Twelve strictly correlated electrons in a power-law cloud

In continuous three-dimensional space, twelve electrons have a density ρ ∝ (1 + r²/4)⁻⁴. Pairs at distance d repel with w = 1/d. V is the least mean repulsion of any plan, a joint distribution of the 12 positions with density ρ.

Bounds on V are rounded outwards (lower ones down, upper ones up), and percentages come from the printed numbers unless stated otherwise.

A first bound uses only ∫r²ρ = 12·4 = 48. As Σ_{i<j} d² = 12Σ|r_i|² − |Σr_i|², the mean d² of the 66 pairs is at most (2/11)·48 ≈ 8.73, and since w is falling and convex in d², V is at least 66 times w at that d²: V ≥ 22.3.

Upper bounds. The mean number N(r) within r is 1, 2, … at r = 0.626, 0.830, 0.998, 1.15, 1.31, 1.48, 1.66, 1.87, 2.13, 2.49, 3.12. Cut ρ into 2400 thin shells of equal weight, deal them into 200 equally likely configurations, optimize each one's angles and rotate it at random. Placing electrons at N(r) = t, 1 + t, 2 + t, … for 0 < t < 1 gives V ≤ 30.454, the zigzag t, 2 − t, 2 + t, 4 − t, 4 + t, … gives 30.384, and annealing the deal gives 30.372 (10 s).

Lower bounds. Suppose w ≥ g = u(r) + u(r′) + Σ_{l≤L} K_l(r, r′) P_l(cos θ) at all radii and mutual angles θ, where each kernel K_l is positive semidefinite. Summed over all pairs and self-pairs, its term is a sum of squared multipole moments, which average at least those of ρ (zero for l > 0). So V ≥ 11∫ρu + ½∬ρρK₀ − ½Σ∫ρK_l(r, r). A semidefinite program finds g in 20 radial splines, and interval arithmetic checks it everywhere, lowering it slightly where needed. Gaps to the best plan are relative to its repulsion:
L | unknowns | V ≥ | gap | time | g at r = r′ = 1.5
0 | 210 | 22.798 | 25% | 5 s | 0.333
1 | 420 | 29.064 | 4.3% | 11 s | 0.468 + 0.191 cos θ
2 | 630 | 30.069 | 1.0% | 12 s | 0.510 + 0.259 cos θ + 0.081 P₂
3 | 840 | 30.335 | 0.12% | 12 s | 0.536 + 0.305 cos θ + 0.133 P₂ + 0.040 P₃
4 | 1050 | no gain | 0.12% | 20 s | 0.536 + 0.304 cos θ + 0.133 P₂ + 0.040 P₃
Terms of g under 0.0005 in size are left out.

So 30.335 ≤ V ≤ 30.372. What follows is uncertified. In the best plan, multipole fluctuations account for 4% of the unrounded gap (l = 0), 5% (l = 1), 12% (l = 2) and 3% (l = 3). The rest is any other l, w − g on the plan's pairs, and discretization.

The bound's derivative approximates the Kantorovich potential v = δV/δρ; a trap −v would balance the repulsion. The last three columns are averages over the best plan, for an electron at r and for the count within r:
r | N(r) | ρ | v − v(4.8) | r² × outward force | distance to nearest neighbour | count's variance
0.35 | 0.20 | 1.1 | 5.66 | 0.15 | 1.1 | 0.16
0.52 | 0.61 | 0.94 | 5.41 | 0.46 | 1.1 | 0.24
0.79 | 1.78 | 0.68 | 4.89 | 1.32 | 1.1 | 0.62
1 | 3.01 | 0.50 | 4.43 | 2.23 | 1.2 | 0.95
1.2 | 4.29 | 0.36 | 3.98 | 3.18 | 1.2 | 1.11
1.4 | 5.55 | 0.25 | 3.55 | 4.12 | 1.3 | 0.84
1.6 | 6.70 | 0.17 | 3.15 | 4.99 | 1.4 | 0.97
1.8 | 7.70 | 0.11 | 2.77 | 5.77 | 1.5 | 1.06
2.1 | 8.91 | 0.062 | 2.28 | 6.76 | 1.8 | 0.96
2.6 | 10.24 | 0.023 | 1.60 | 7.99 | 2.1 | 0.60
3.6 | 11.40 | 0.0038 | 0.676 | 9.37 | 2.9 | 0.24
4.8 | 11.81 | 0.00058 | 0 | 10.14 | 3.9 | 0.16

How closely the rounded series for g follow w at r = r′ = 1.5:
θ | w | L = 1 | L = 2 | L = 4
15° | 2.554 | 0.652 | 0.833 | 0.981
30° | 1.288 | 0.633 | 0.785 | 0.895
45° | 0.871 | 0.603 | 0.713 | 0.777
60° | 0.667 | 0.564 | 0.629 | 0.654
75° | 0.548 | 0.517 | 0.545 | 0.548
90° | 0.471 | 0.468 | 0.470 | 0.470
105° | 0.420 | 0.419 | 0.411 | 0.418
120° | 0.385 | 0.373 | 0.370 | 0.385
150° | 0.345 | 0.303 | 0.336 | 0.343
180° | 0.333 | 0.277 | 0.332 | 0.325

Each program's dual is a relaxed pair distribution. In any plan 12 + 2⟨Σ_{i<j} P_l(cos θ)⟩ is a mean square, but these distributions need to keep it nonnegative only for l ≤ L:
l | L = 1 | L = 2 | L = 4 | plan
1 | 0.2 | 0.1 | 0.2 | 0.1
2 | −49 | 1.8 | 0.9 | 1.5
3 | 27 | −39 | 3 | 4
4 | 53 | 60 | 4 | 4
5 | −6 | −1.2 | 30 | 31
6 | −15 | 36 | 14 | 13

Some of the plan's configurations, as radii and angles from the outermost, with their repulsion before rounding:
3.7 at 0°, 3.3 at 156°, 2.1 at 103°, 1.8 at 83°, 1.8 at 83°, 1.3 at 57°, 1.3 at 57°, 1.3 at 134°, 1.3 at 134°, 0.94 at 32°, 0.88 at 121°, 0.28 at 96°: repulsion 30.4
4.6 at 0°, 2.7 at 145°, 2.2 at 115°, 1.9 at 83°, 1.7 at 74°, 1.6 at 66°, 1.5 at 57°, 1.2 at 139°, 1.1 at 129°, 0.99 at 19°, 0.70 at 110°, 0.40 at 88°: repulsion 30.3
3.3 at 0°, 3.2 at 133°, 2.5 at 113°, 1.7 at 77°, 1.6 at 72°, 1.5 at 67°, 1.4 at 139°, 1.4 at 62°, 1.4 at 132°, 0.75 at 16°, 0.74 at 118°, 0.48 at 113°: repulsion 30.6
5.6 at 0°, 2.3 at 130°, 2.2 at 128°, 1.9 at 84°, 1.9 at 83°, 1.6 at 59°, 1.6 at 57°, 1.2 at 150°, 1.1 at 20°, 1.0 at 118°, 0.55 at 94°, 0.55 at 93°: repulsion 30.1
3.3 at 0°, 2.9 at 123°, 2.8 at 122°, 1.6 at 71°, 1.6 at 71°, 1.5 at 68°, 1.5 at 68°, 1.4 at 138°, 1.4 at 134°, 0.73 at 4°, 0.61 at 115°, 0.60 at 115°: repulsion 30.6